Superlattice of three kinds of layer, with ε₁, ε₂, ε₃, ε₄, ε₅, ε₆ and ε₇

An infinite stack has layers of kinds A, B and C. A bracket is 1 if the layers that end at i match it, forwards or backwards, and 0 otherwise, where a dot matches any layer. The energy is the sum over i of w = ε₁[B] + ε₂[C] + ε₃[AB] + ε₄[AC] + ε₅[BC] + ε₆[A.A] + ε₇[ABA]. Bound the least energy per layer, E₀, over all sequences, for (ε₁, ε₂, ε₃, ε₄, ε₅, ε₆, ε₇) = (8, 7, 5, 3, 1, 6, 2), (3, 4, −2, 2, −2, 2, 2) and (2, 2, −1, 2, 1, 2, 2).

A sequence is a walk v → v′ on 9 states, the last two symbols, and w(x) is the cost of appending x. For any function u, u(v′) − u(v) telescopes, so E₀ ≥ min [w + u(v′) − u(v)] over all steps. Any cycle's mean cost is an upper bound, and the best u reaches the minimum mean cycle.

For (8, 7, 5, 3, 1, 6, 2), no step is cheaper than appending A to BA, so E₀ ≥ 0. Let fₖ(v) = min [w + fₖ₋₁(v′)], with f₀ = 0, be the least cost of k steps from v.

v | w(A) | w(B) | w(C) | f₁ | f₂ | f₃ | f₄
AA | 6 | 13 | 10 | 6 | 12 | 18 | 20
AB | 13 | 8 | 8 | 8 | 11 | 11 | 17
AC | 9 | 9 | 7 | 7 | 9 | 10 | 16
BA | 0 | 13 | 10 | 0 | 6 | 12 | 18
BB | 5 | 8 | 8 | 5 | 5 | 11 | 17
BC | 3 | 9 | 7 | 3 | 3 | 9 | 15
CA | 0 | 13 | 10 | 0 | 6 | 12 | 18
CB | 5 | 8 | 8 | 5 | 5 | 11 | 17
CC | 3 | 9 | 7 | 3 | 3 | 9 | 15

Cutting the walk into free pieces of k steps gives E₀ ≥ min fₖ/k = 0, 3/2, 3, 15/4. Karp's algorithm finds the cycle (AACC), which gives E₀ ≤ 5, leaving gaps of 63%, 44%, 25%, 16%. Gaps are relative to the full range of the energy per layer, from the minimum to the maximum mean cycle, 8. Take u = min [fₖ − 5k] over k = 0 to 4. Then no excess Δ = w + u(v′) − u(v) − 5 is negative:

v | u | Δ(A) | Δ(B) | Δ(C)
AA | 0 | 1 | 4 | 0
AB | −4 | 7 | 2 | 0
AC | −5 | 4 | 4 | 0
BA | −5 | 0 | 9 | 5
BB | −5 | 0 | 3 | 1
BC | −7 | 0 | 6 | 2
CA | −5 | 0 | 9 | 5
CB | −5 | 0 | 3 | 1
CC | −7 | 0 | 6 | 2

Δ vanishes along CC → CA → AA → AC → CC, which repeats (AACC), so E₀ = (ε₂ + ε₄)/2 = 5. No other cycle ties. A cheapest fault, …(AACC) AAACC (AACC)…, pays 1 on AA → AA. Now vary ε₄ alone. As E₀ is concave, certificates at the crossings and limits (not shown) prove the whole table.

a ground state | E₀ | range
(AC) | (13 + 2ε₄)/2 | ε₄ ≤ −13/2
(AAC) | (13 + 2ε₄)/3 | −13/2 ≤ ε₄ ≤ −5
(AACC) | (7 + ε₄)/2 | −5 ≤ ε₄ ≤ 5
(A) | 6 | ε₄ ≥ 5

For (3, 4, −2, 2, −2, 2, 2), no step is cheaper than appending A to BB, so E₀ ≥ −2.

v | w(A) | w(B) | w(C) | f₁ | f₂ | f₃ | f₄
AA | 2 | 1 | 6 | 1 | 3 | 2 | 2
AB | 2 | 3 | 2 | 2 | 1 | 1 | 1
AC | 4 | 1 | 4 | 1 | −1 | −1 | 0
BA | 0 | 1 | 6 | 0 | 1 | 2 | 2
BB | −2 | 3 | 2 | −2 | −2 | −1 | 0
BC | 2 | 1 | 4 | 1 | −1 | −1 | 0
CA | 0 | 1 | 6 | 0 | 1 | 2 | 2
CB | −2 | 3 | 2 | −2 | −2 | −1 | 0
CC | 2 | 1 | 4 | 1 | −1 | −1 | 0

So E₀ ≥ min fₖ/k = −2, −1, −1/3, 0. Karp's algorithm finds the cycle (AABCB), which gives E₀ ≤ 2/5, leaving gaps of 52%, 30%, 16%, 8.7%. Gaps are relative to the full range, 23/5. Take u = min [fₖ − (2/5)k] over k = 0 to 4. Then no excess Δ = w + u(v′) − u(v) − 2/5 is negative:

v | u | Δ(A) | Δ(B) | Δ(C)
AA | 0 | 8/5 | 0 | 17/5
AB | −3/5 | 9/5 | 2/5 | 0
AC | −11/5 | 27/5 | 0 | 18/5
BA | −2/5 | 0 | 2/5 | 19/5
BB | −14/5 | 0 | 13/5 | 11/5
BC | −11/5 | 17/5 | 0 | 18/5
CA | −2/5 | 0 | 2/5 | 19/5
CB | −14/5 | 0 | 13/5 | 11/5
CC | −11/5 | 17/5 | 0 | 18/5

Δ vanishes along CB → BA → AA → AB → BC → CB, which repeats (AABCB), so E₀ = (2ε₁ + ε₂ + 2ε₃ + 2ε₅)/5 = 2/5. No other cycle ties. A cheapest fault, …(AABCB) ABCB (AABCB)…, pays 2/5 on BA → AB. Now vary ε₂ alone.

a ground state | E₀ | range
(C) | ε₂ | ε₂ ≤ −1
(BC) | (ε₂ − 1)/2 | −1 ≤ ε₂ ≤ 0
(ABCB) | (ε₂ − 2)/4 | 0 ≤ ε₂ ≤ 2
(AABCB) | (ε₂ − 2)/5 | 2 ≤ ε₂ ≤ 9/2
(AABB) | 1/2 | ε₂ ≥ 9/2

For (2, 2, −1, 2, 1, 2, 2), no step is cheaper than appending A to BB, so E₀ ≥ −1.

v | w(A) | w(B) | w(C) | f₁ | f₂ | f₃ | f₄
AA | 2 | 1 | 4 | 1 | 3 | 2 | 2
AB | 3 | 2 | 3 | 2 | 1 | 1 | 2
AC | 4 | 3 | 2 | 2 | 2 | 2 | 3
BA | 0 | 1 | 4 | 0 | 1 | 2 | 2
BB | −1 | 2 | 3 | −1 | −1 | 0 | 1
BC | 2 | 3 | 2 | 2 | 2 | 2 | 3
CA | 0 | 1 | 4 | 0 | 1 | 2 | 2
CB | −1 | 2 | 3 | −1 | −1 | 0 | 1
CC | 2 | 3 | 2 | 2 | 2 | 2 | 3

So E₀ ≥ min fₖ/k = −1, −1/2, 0, 1/4. Karp's algorithm finds the cycle (AABB), which gives E₀ ≤ 1/2, leaving gaps of 43%, 29%, 14%, 7.1%. Gaps are relative to the full range, 7/2. Take u = min [fₖ − (1/2)k] over k = 0 to 4. Then no excess Δ = w + u(v′) − u(v) − 1/2 is negative:

v | u | Δ(A) | Δ(B) | Δ(C)
AA | 0 | 3/2 | 0 | 7/2
AB | −1/2 | 5/2 | 0 | 3
AC | 0 | 3 | 1/2 | 3/2
BA | −1/2 | 0 | 1/2 | 4
BB | −2 | 0 | 3/2 | 9/2
BC | 0 | 1 | 1/2 | 3/2
CA | −1/2 | 0 | 1/2 | 4
CB | −2 | 0 | 3/2 | 9/2
CC | 0 | 1 | 1/2 | 3/2

Δ vanishes along BB → BA → AA → AB → BB, which repeats (AABB), so E₀ = (ε₁ + ε₃)/2 = 1/2. No other cycle ties. A cheapest fault, …(AABB) ABB (AABB)…, pays 1/2 on BA → AB. Now vary ε₃ alone.

a ground state | E₀ | range
(AB) | 3 + ε₃ | ε₃ ≤ −5
(ABB) | (4 + 2ε₃)/3 | −5 ≤ ε₃ ≤ −2
(AABB) | (2 + ε₃)/2 | −2 ≤ ε₃ ≤ 2
(A) | 2 | ε₃ ≥ 2